The best order of 4 unequal screened charges in a linear harmonic trap

4 classical particles move on the x axis: 2 of kind A (charge q = 1, trap energy 1.5x²), 1 of kind B (charge q = 3, trap energy 0.5x²) and 1 of kind C (charge q = 4, trap energy 2x²). A pair at distance r adds qq′ exp(−r)/r. Find the order in the ground state, and enclose its energy E₀.

Bounds, including the cost of other orders, are rounded outwards (lower ones down, upper ones up), and the closest rival's energy down and its slack up. Percentages come from the printed bounds.

Clusters first. Write each trap energy as kx²/2. The k total 11, so Lagrange's identity bounds the trap energy below by Σ_pairs kk′r²/22, and each pair can be minimized alone.
pair | number | energy | best r | minimum
AA | 1 | (9/22)r² + exp(−r)/r | 0.97 | 0.7757
AB | 2 | (3/22)r² + 3 exp(−r)/r | 1.742 | 0.7155
AC | 2 | (6/11)r² + 4 exp(−r)/r | 1.316 | 1.7599
BC | 1 | (2/11)r² + 12 exp(−r)/r | 2.246 | 1.4826
So E₀ ≥ 7.20. The sum of a triple's three such pair energies has the minimum (certified as below) AAB 2.422 (×1), AAC 4.909 (×1), BAC 4.156 (×2). Each pair lies in 2 triples, and dividing the total by 2 gives E₀ ≥ 7.82.

In a fixed order each pair energy is convex in x′ − x, so it lies above its tangent at trial positions, a constant force qq′ e⁻ʳ(1 + r)/r². The particles then decouple. With G the net force on one from the others, minimizing kx²/2 − Gx gives E ≥ E_trial − Σ (kx − G)²/(2k) for that whole order. Take BAAC at −1.9, −0.6, 0, 1. For each later particle, a row gives the distance, the pair energy and the force on that particle.
B₁ | 1.3, 0.6289, 1.113 | 1.9, 0.2362, 0.36 | 2.9, 0.2277, 0.306
A₂ | 0.6, 0.9147, 2.439 | 1.6, 0.5047, 0.82
A₃ | 1, 1.4715, 2.943
particle | G | kx | slack
B₁ | −1.779 | −1.9 | 0.0073
A₂ | −2.146 | −1.8 | 0.020
A₃ | −0.144 | 0 | 0.0035
C₄ | 4.069 | 4 | 0.00060
The rows' pair energies sum to 1.0928 + 1.4194 + 1.4715, and the trap adds 4.3450. The minimum for BAAC is therefore in [8.297, 8.329].

trial for BAAC | lower | upper | gap/E₀
equal spacing 1 from −1.9, matched to the equilibrium | 5.4 | 9.1 | 44%
equilibrium rounded to 0.1 | 8.297 | 8.329 | 0.38%
equilibrium rounded to 0.01 | 8.31905 | 8.31990 | 0.010%
equilibrium rounded to 0.001 | 8.319726 | 8.319741 | 0.00018%
Measured from the final upper bound, the cluster bounds leave 13% and 6.0%.

The closest rival, AACB, taken at −1, −0.4, 0.5, 2.2, has the unbalanced forces −0.481, −0.2942, 0.7583, 0.0169, so it can't go below its energy less its slack, 9.390 − 0.126 = 9.264. Certifying all 6 orders (up to reflection) at their equilibria, in interval arithmetic, took under 0.01 s.
rank | order | spacings | E, at least
1 | BAAC | 1.26, 0.61, 1.02 | 8.319738
2 | AACB | 0.63, 0.95, 1.69 | 9.36
3 | ACAB | 0.95, 0.96, 1.28 | 9.57
4 | ABAC | 0.78, 0.86, 1.00 | 12.20
5 | AABC | 0.59, 0.77, 1.25 | 13.13
6 | ABCA | 0.75, 1.25, 0.91 | 13.95
The first equilibrium's energy is at most 8.319739. So 8.319738 ≤ E₀ ≤ 8.319739, and the ground state is BAAC. Any inequivalent order costs at least 1.0 more, about 12% of E₀.